A bound from hypervirial identities for a linear-plus-quadratic potential in four dimensions

(a) A particle in four dimensions has H = −∇² + V with V = 4r² + r/2 (ħ²/2m = 1). E₀ is its lowest energy with angular momentum ℓ = 3. Bound E₀ from below using only the relations between the moments of an eigenstate.
(b) As in (a), with V = 9r² + r/2.

Bounds are rounded outwards (lower ones down, upper ones up). Gaps and percentages come from the rounded numbers as printed.

(a) Writing ψ = r³Yf(r), with Y a spherical harmonic, makes f a radial function in 10 dimensions, with ∇²f = f″ + 9f′/r and weight r⁹.

In an eigenstate the commutator of H with rⁿ⁺¹ d/dr averages to zero. Eliminating f′² by the equation of motion leaves E⟨rⁿ⟩ = ⟨rⁿV + rⁿ⁺¹V′/(2n + 2)⟩ − (n(n − 8)(n + 8)/(4(n + 1)))⟨rⁿ⁻²⟩. A combination of these reads E⟨w⟩ = ⟨wU⟩, and if its weight w(r) is positive then E ≥ inf U.

Here
  n = 1: E⟨r⟩ = ⟨6r³ + 5r²/8 + 63/(8r)⟩
The weight w = r gives wU = 6r³ + 5r²/8 + 63/(8r), and
  r²(U − 14) = 6r⁴ + 5r³/8 − 14r² + 63/8 = r(r − 1)²(6r + 101/8) + (21/4)(r − 101/84)² + 383/1344 ≥ 0
so E₀ ≥ 14.

Upper bound. The mean energy of any trial state is at least E₀. The state f = e^(−a²r²/2) has ⟨rⁿ⁺²⟩/⟨rⁿ⟩ = (n + 10)/(2a²) and ⟨r⟩ = 315√π/(256a), and kinetic energy 5a². So ⟨H⟩ = 5a² + 20/a² + 315√π/(512a), which has a minimum near a = 1.43, and a = 7/5 gives E₀ ≤ 49/5 + 500/49 + 225√π/512 < 20.783.

So 14.000 ≤ E₀ ≤ 20.783, a gap of 33% of the height above the bottom of the well. Numerically (uncertified) E₀ ≈ 20.7674. On the same scale the lower bound misses it by 33%, and the upper by 0.075%.

(b) Here
  n = 0: E = ⟨18r² + 3r/4⟩
  n = 1: E⟨r⟩ = ⟨27r³/2 + 5r²/8 + 63/(8r)⟩
The weight w = r + 1/6 gives wU = 27r³/2 + 29r²/8 + r/8 + 63/(8r), and
  r(6r + 1)(U − 79/4) = 81r⁴ + 87r³/4 − 471r²/4 − 79r/4 + 189/4 = 81(r² + 29r/216 − 3/4)² + (3025/1728)(r − 54/55)² + 233r²/432 ≥ 0
so E₀ ≥ 79/4 = 19.75.

Upper bound. The state f = e^(−a²r²/2) has ⟨rⁿ⁺²⟩/⟨rⁿ⟩ = (n + 10)/(2a²) and ⟨r⟩ = 315√π/(256a), and kinetic energy 5a². So ⟨H⟩ = 5a² + 45/a² + 315√π/(512a), which has a minimum near a = 1.74, and a = 7/4 gives E₀ ≤ 245/16 + 720/49 + 45√π/128 < 30.630.

So 19.750 ≤ E₀ ≤ 30.630, a gap of 36% of the height above the bottom of the well. Numerically (uncertified) E₀ ≈ 30.6279. On the same scale the lower bound misses it by 36%, and the upper by 0.0069%.